Inner projections for two particles in a two-dimensional trap, with dipolar repulsion

Two particles in ℝ² have H = ½(p₁² + p₂² + r₁² + r₂²) + V in oscillator units, with V = 2/r³ at distance r. E is the lowest level with relative angular momentum 0 (as for bosons) and an unexcited centre of mass.

Bounds are rounded outwards (lower ones down, upper ones up). Gaps come from the printed numbers.

Write the state as f(r) times the free exp(−r²/4). On f, H = 2 + K + V, and means ⟨…⟩ have the weight r exp(−r²/2). Here Krᵏ = k rᵏ − k² rᵏ⁻², so Kr = −1/r + r and Kr² = −4 + 2r². Its levels are 0, 2, 4, … ⟨Krᵏ⟩ = 0 and ⟨r⟩ = μ = √(π/2) ≈ 1.253314 give ⟨r⁻¹⟩ = μ, ⟨r²⟩ = 2, ⟨r³⟩ = 3μ, ⟨r⁴⟩ = 8, ⟨r⁵⟩ = 15μ, ⟨r⁶⟩ = 48 and ⟨r⁷⟩ = 105μ.

Schwarz's inequality gives V ≥ |g⟩⟨g|/⟨g²/V⟩ for any g. Choosing g = (K − ε)f makes this weaker repulsion solvable: it lifts as many of K's levels above ε as the quadratic form G = ⟨fg⟩ + ⟨g²/V⟩ has negative directions. Try f = 1, with Kf = 0 and 1/V = r³/2:
⟨r³f²⟩ = ⟨r³⟩ = 3μ.
So G ≈ 1.8800ε² − ε, negative from 0 to 0.532. Hence E − 2 ≥ 0.531.

At ε = 1.211, one level must be lifted:
f = 1 − 3.4r − 0.39r²
g = 3.4/r + 0.349 + 0.7174r − 0.30771r²
⟨fg⟩ ≈ ⟨3.4/r − 11.211 − 1.7952r − 2.883r² + 0.76643r³ + 0.12001r⁴⟩ ≈ −11.124
⟨g²/V⟩ ≈ ⟨5.78r + 1.1866r² + 2.5001r³ − 0.79584r⁴ + 0.14994r⁵ − 0.22075r⁶ + 0.047343r⁷⟩ ≈ 11.104.
G ≈ −0.020 < 0, so E − 2 ≥ 1.211. Bazley's projection on 1, 2, 4, 8 and 16 of K's eigenfunctions gives 0.531, 0.931, 1.184, 1.2425 and 1.25003.

Building f from the first n of 1, r, r², …, with Rayleigh–Ritz in r, r², r³, …, encloses E − 2. Gaps are relative to V's shift of this level, about 1.25.
n | lower | upper | gap | time
2 | 1.15 | 1.30 | 12% | 20 ms
3 | 1.211 | 1.259 | 3.8% | 9 ms
4 | 1.233 | 1.253 | 1.6% | 10 ms
6 | 1.2485 | 1.2518 | 0.26% | 20 ms
8 | 1.25053 | 1.25121 | 0.054% | 30 ms
12 | 1.250639 | 1.250740 | 0.0081% | 60 ms
16 | 1.250696 | 1.250716 | 0.0016% | 0.099 s
24 | 1.25071219 | 1.25071299 | 6.4×10⁻⁵% | 0.21 s
So 3.25071219 ≤ E ≤ 3.25071299.